The C4–C5 spin correlation in the pentadienyl cation from energy bounds alone

The pentadienyl cation, C₅H₇⁺, is the planar all-trans zigzag CH₂–CH–CH–CH–CH₂, numbered 1 to 5 in that order. Its chain bonds lie in the yz plane at ±30° to +y, with the even atoms towards +z, and all its angles are 120°. Its bonds, and their symmetric copies, are C1–C2 = 1.37, C2–C3 = 1.42 and C–H = 1.09 Å. Ĥ is the Coulomb Hamiltonian of 4 π electrons (32 more are frozen) in 5 orbitals: π₁² π₂² of Hartree–Fock (RHF) in cc-pVDZ, and the 3 virtual π combinations closest to the STO-3G space. Its rounded integrals define a finite-basis problem, not the continuum one. Energies are in mEh, with totals counted from E(RHF) = −193.129 Eh. The Fock levels are π₁ −658 (28% on C3), π₂ −553 (28% each on C2 and C4), π₃ −128 (42% on C3), π₄ 69 (28% each on C1 and C5) and π₅ 182 (30% on C3). Percentages are uncertified weights of orbitals on atoms and, below, of vectors in excitations i → a of the RHF determinant (only the largest are listed).

ψ is the lowest of 28 ¹A₁ states (in C₂v), and A is the C4–C5 spin correlation, the scalar product of the π spins on the two atoms, averaged over its C₂v images. Operators are projected on these states. Atomic orbitals are the valence STO-3G functions, projected on the active orbitals and Löwdin-orthogonalized. Enclose ⟨A⟩ in ψ from the concavity of the lowest energy of Ĥ + λA, using a sharp floor under the second level and these trial states, found anew at each λ in fixed orbitals: Ritz vectors in the Hartree–Fock determinant's Krylov spaces. Bounds are rounded outwards. Widths are taken from the printed bounds; other table entries, intermediate steps and diagnostics use unrounded values.

As exceptions, the worked example's bounds on ⟨A⟩, its δ, each λ* and ratios quoted in the text come from the printed numbers. The Ritz bound U is rounded up, and Temple's L down.

The RHF value is −0.251. A's spectrum lies between A₋ = −0.75 and A₊ = 0.25. With ψ as a trial state, the lowest ¹A₁ level of Ĥ + λ(A + 0.25) obeys E₀(λ) ≤ E₀(0) + λ(⟨A⟩ + 0.25). So ⟨A⟩ is enclosed by a Ritz bound U ≥ E₀(0) and Temple's L = E − σ²/(β − E) ≤ E₀(±λ), where E and σ are a trial state's mean energy and spread. β is the second level (at λ = 0, 49% π₁ → π₃) rounded down, and is proved by an untimed Cholesky factorization after lifting the lowest state. λ is in mEh.

Krylov 4 (4 functions) has U = −44.912. At λ = 50, L = −49.2427 − 14.538²/(230 + 49.2427) ≈ −50.000, so ⟨A⟩ ≥ −0.25 + (−50.000 + 44.912)/50 ≈ −0.352. At λ = −50, L = −41.2366 − 13.973²/(208 + 41.2366) ≈ −42.020, so ⟨A⟩ ≤ −0.25 + (−44.912 + 42.020)/50 ≈ −0.307.
λ | E | σ | β | L | ⟨A⟩
−200 | −34.158 | 19.7 | 163 | −36.120 | ≤ −0.293
−100 | −38.214 | 15.1 | 194 | −39.200 | ≤ −0.307
−50 | −41.237 | 14.0 | 208 | −42.020 | ≤ −0.307
−20 | −43.364 | 13.7 | 215 | −44.095 | ≤ −0.290
−10 | −44.125 | 13.7 | 218 | −44.846 | ≤ −0.256
0 | −44.912 | 13.8 | 220 | −45.630 | –
10 | −45.726 | 13.9 | 222 | −46.445 | ≥ −0.404
20 | −46.566 | 14.0 | 224 | −47.289 | ≥ −0.369
50 | −49.243 | 14.5 | 230 | −50.000 | ≥ −0.352
100 | −54.235 | 16.0 | 237 | −55.118 | ≥ −0.353
200 | −66.247 | 20.2 | 239 | −67.586 | ≥ −0.364

Summed over excited states, the uncertified curvature −E₀″(0) is χ = 2×0.129²/266 (49% π₁ → π₃) + 2×0.113²/347 (32% π₁ → π₃) + 2×0.0422²/565 (36% π₂² → π₃²) + 2×0.153²/824 (31% π₂² → π₃ π₅) + … ≈ 0.000282. If the uncertainty δ = U − L(0) = 0.718 and χ stayed constant, ±λ would give a width of 2δ/λ + χλ, which is least, 0.040, at λ* = √(1.436/0.000282) ≈ 71. Of the actual 0.045, rounding aside, about 46% comes from the errors of L, 32% from curvature and the rest from the error of U.

For each trial space, trying round λ in a range set by λ*, the excitation gap and A's spread, and with the width in units of 0.0784, the distance from RHF's −0.2513 to the uncertified true −0.3297:
trial | dimension | ms each | δ | λ* | best λ tried | lower | upper | width
RHF | 1 | <0.1 | 160 | 1100 | ±500 | A₋ | A₊ | 13
Krylov 2 | 2 | 0.2 | 13 | 300 | ±200 | −0.45 | −0.23 | 2.8
Krylov 4 | 4 | 0.3 | 0.72 | 71 | ±50 | −0.352 | −0.307 | 0.57
Krylov 6 | 6 | 0.4 | 0.026 | 14 | ±10 | −0.3337 | −0.3255 | 0.10
Krylov 8 | 8 | 0.5 | 0.0015 | 3.3 | ±5 | −0.3308 | −0.3286 | 0.028

From Krylov 4 to Krylov 8, δ shrinks 480-fold and the width 20-fold. The RHF value, −0.25127, is first excluded by Krylov 4, and Krylov 8 proves that correlation in this space lowers ⟨A⟩ by 0.0773 to 0.0796. ⟨A⟩ is negative, as Krylov 2 is the first to prove. Since separable states of two orbitals cannot go below −1/4, these two are entangled.

Varying C2–C3, with new orbitals but λ kept near its best value above, Krylov 8 gives:
C2–C3 | RHF value | β − U | δ | λ | lower | upper
1.20 Å | −0.213 | 273 | 0.0066 | ±5 | −0.2700 | −0.2659
1.42 Å | −0.251 | 265 | 0.0015 | ±5 | −0.3308 | −0.3286
1.60 Å | −0.283 | 261 | 0.00057 | ±2 | −0.3823 | −0.3811
1.70 Å | −0.301 | 254 | 0.00077 | ±2 | −0.4126 | −0.4111

So ⟨A⟩ falls at each step from 1.20 Å to 1.70 Å.